Error bounds on the electron repulsion of H₃NO

H₃NO has N–O in that order along the threefold axis z, and one H in the yz plane. It has N–H = 1.05 Å, N–O = 1.32 Å and ∠HNO = 116°. Ĥ is the Coulomb Hamiltonian of 14 electrons (4 more are frozen) in 10 orbitals: 3a₁² 4a₁² 1e⁴ 5a₁² 2e⁴ of Hartree–Fock (RHF) in cc-pVDZ, and the lowest 3 of the 4 virtual combinations closest to the STO-3G space. Its rounded integrals define a finite-basis problem, not the continuum one. Energies are in mEh, with totals counted from E(RHF) = −130.946 Eh. The Fock levels are 3a₁ −1379 (48% on N), 4a₁ −1075, 1e −731 (59% on N), 5a₁ −582 (62% on O), 2e −365 (90% on O), 6a₁ 482 (59% on H) and 3e 510 (58% on H). Percentages are uncertified weights of orbitals on sets of like atoms and, below, of vectors in excitations i → a of the RHF determinant (only the largest are listed).

ψ is the lowest of 2528 ¹A′ states (in Cs), and A is the electron repulsion, Σ1/r_ij over pairs of the 14 active electrons (in Eh). Operators are projected on these states. Enclose ⟨A⟩ in ψ from the means E, a and standard deviations σ, Δ of Ĥ, A in trial states φ: configuration interaction truncated by excitation rank. A sharp floor under the second level may be used. Bounds are rounded outwards. Widths are taken from the printed bounds; other table entries, intermediate steps and diagnostics use unrounded values.

As an exception, ratios quoted in the text come from the printed numbers. Bounds on sin θ and the margin after ± are rounded up, and the worst-case cos θ down.

On the ¹A′ states, verified factorizations give A₋ = 34.8 ≤ A ≤ A₊ = 48.5. The determinant's Δ² = 2.58² is 55% 1e → 3e, 18% 4a₁ → 6a₁ and 16% 2e → 3e, and its σ² = 362² is 36% 1e² → 3e², 19% 4a₁ 1e → 6a₁ 3e and 12% 3a₁ 1e → 6a₁ 3e. The second ¹A′ level (78% 2e → 6a₁), rounded down, is β = 466. A verified Cholesky factorization of Ĥ − β plus a rank-one term proves that only ψ lies below it (this step needs the whole matrix, and is not timed below).

Write ψ = φ cos θ + χ sin θ, with χ ⊥ φ. Any admixture of levels above β adds to the spread of φ's energy, so (Temple, Eckart) tan θ ≤ σ/(β − E), which for CISD is 82.72/(466 + 66.3): at worst, sin θ = 0.1536 and cos θ = 0.9881. If B ⪰ 0 has mean b in φ, Cauchy–Schwarz gives ⟨B⟩ ≥ ⟨ψ|B|φ⟩²/b ≥ (b cos θ − Δ sin θ)²/b for a positive bracket (Weinhold). Here a = 41.75 and Δ = 2.202. For B = A − 34.8 the bracket is 6.95×0.9881 − 2.202×0.1536 = 6.53, so ⟨A⟩ ≥ 34.8 + 6.53²/6.95 ≈ 40.9. For B = 48.5 − A the bracket is 6.75×0.9881 − 2.202×0.1536 = 6.33, so ⟨A⟩ ≤ 48.5 − 6.33²/6.75 ≈ 42.6. Without Δ, the bound a ± (A₊ − A₋) sin θ = 41.75 ± 2.11 is 2.5 times as wide.

The same steps for each trial state, with the milliseconds taken to find it, give:
φ | dimension | ms | E | σ | a | Δ | sin θ ≤ | lower | upper
RHF | 1 | <0.1 | 0.0 | 362 | 41.93 | 2.58 | 0.614 | 37.1 | 46.6
CISD | 136 | 0.8 | −66.3 | 82.7 | 41.75 | 2.20 | 0.154 | 40.9 | 42.6
CISDT | 604 | 13 | −66.6 | 77.7 | 41.75 | 2.20 | 0.145 | 40.9 | 42.5
CISDTQ | 1528 | 240 | −68.3 | 9.10 | 41.74 | 2.18 | 0.0171 | 41.65 | 41.82
CISDTQ5 | 2268 | 780 | −68.3 | 7.08 | 41.74 | 2.18 | 0.0133 | 41.67 | 41.80

The RHF value, 41.933, is first excluded by CISDTQ, and CISDTQ5 proves that correlation in this space lowers ⟨A⟩ by 0.13 to 0.27 Eh. The width at CISDTQ5 is 66% of 0.197, the distance from RHF's 41.933 to the uncertified true 41.736.

Diagonalization (uncertified) gives E₀ = −68.28 and ⟨A⟩ = 41.736, and locates the slack. For some of the trial states, the table compares the bound on sin θ that an exact E₀ would allow with the true value, and then shows what the error χ is made of and how much it changes ⟨A⟩:
φ | E − E₀ | Eckart's √((E − E₀)/(β − E₀)) | true sin θ | χ | unsigned cosine of χ and (A − a)φ | linear term, sin 2θ ⟨χ, Aφ⟩ | ⟨A⟩ − a
CISD | 2.0 | 0.061 | 0.025 | 77% quadruples | 0.083 | −0.0091 | −0.0096
CISDT | 1.7 | 0.057 | 0.023 | 95% quadruples | 0.097 | −0.0096 | −0.0098
CISDTQ | 0.016 | 0.0055 | 0.0018 | 56% 6-fold excitations | 0.0043 | 3.4×10⁻⁵ | 2.7×10⁻⁵
CISDTQ5 | 0.0095 | 0.0043 | 0.0014 | 99% 6-fold excitations | 0.017 | −9.9×10⁻⁵ | −0.00010

At CISDT, the bound on sin θ is 6.3 times the truth: it allows for an error only 534 above E₀, while the root-mean-square excitation is 3450. For CISDT, (A − a)φ is 92% singles and χ mainly quadruples, and taking the two as parallel overstates the linear term 10-fold.

With CISDTQ5's sin θ ≤ 0.0133, other observables are bounded too:
observable | range | RHF | a | Δ | lower | upper
occupation of 6a₁, the number of electrons in that orbital | [0, 2] | 0 | 0.0217 | 0.173 | 0.0173 | 0.0267
kinetic energy, ½Σp² over the 14 active electrons (in Eh) | [24, 38.6] | 28.25 | 28.28 | 2.28 | 28.21 | 28.35

Varying N–H, with new orbitals, CISDTQ5 gives:
N–H | β − E | σ | sin θ ≤ | range | a | Δ | lower | upper
0.90 Å | 453 | 4.92 | 0.0109 | [38.1, 51.5] | 42.993 | 2.00 | 42.949 | 43.038
1.05 Å | 534 | 7.08 | 0.0133 | [34.8, 48.5] | 41.74 | 2.18 | 41.67 | 41.80
1.20 Å | 394 | 11.1 | 0.0283 | [33.5, 48] | 40.61 | 2.17 | 40.48 | 40.75
1.40 Å | 257 | 18.2 | 0.0708 | [31.9, 47.4] | 39.23 | 2.15 | 38.89 | 39.58
1.70 Å | 125 | 31.6 | 0.246 | [29.7, 46.8] | 37.3 | 1.97 | 35.9 | 38.9

So ⟨A⟩ falls at each step up to 1.40 Å.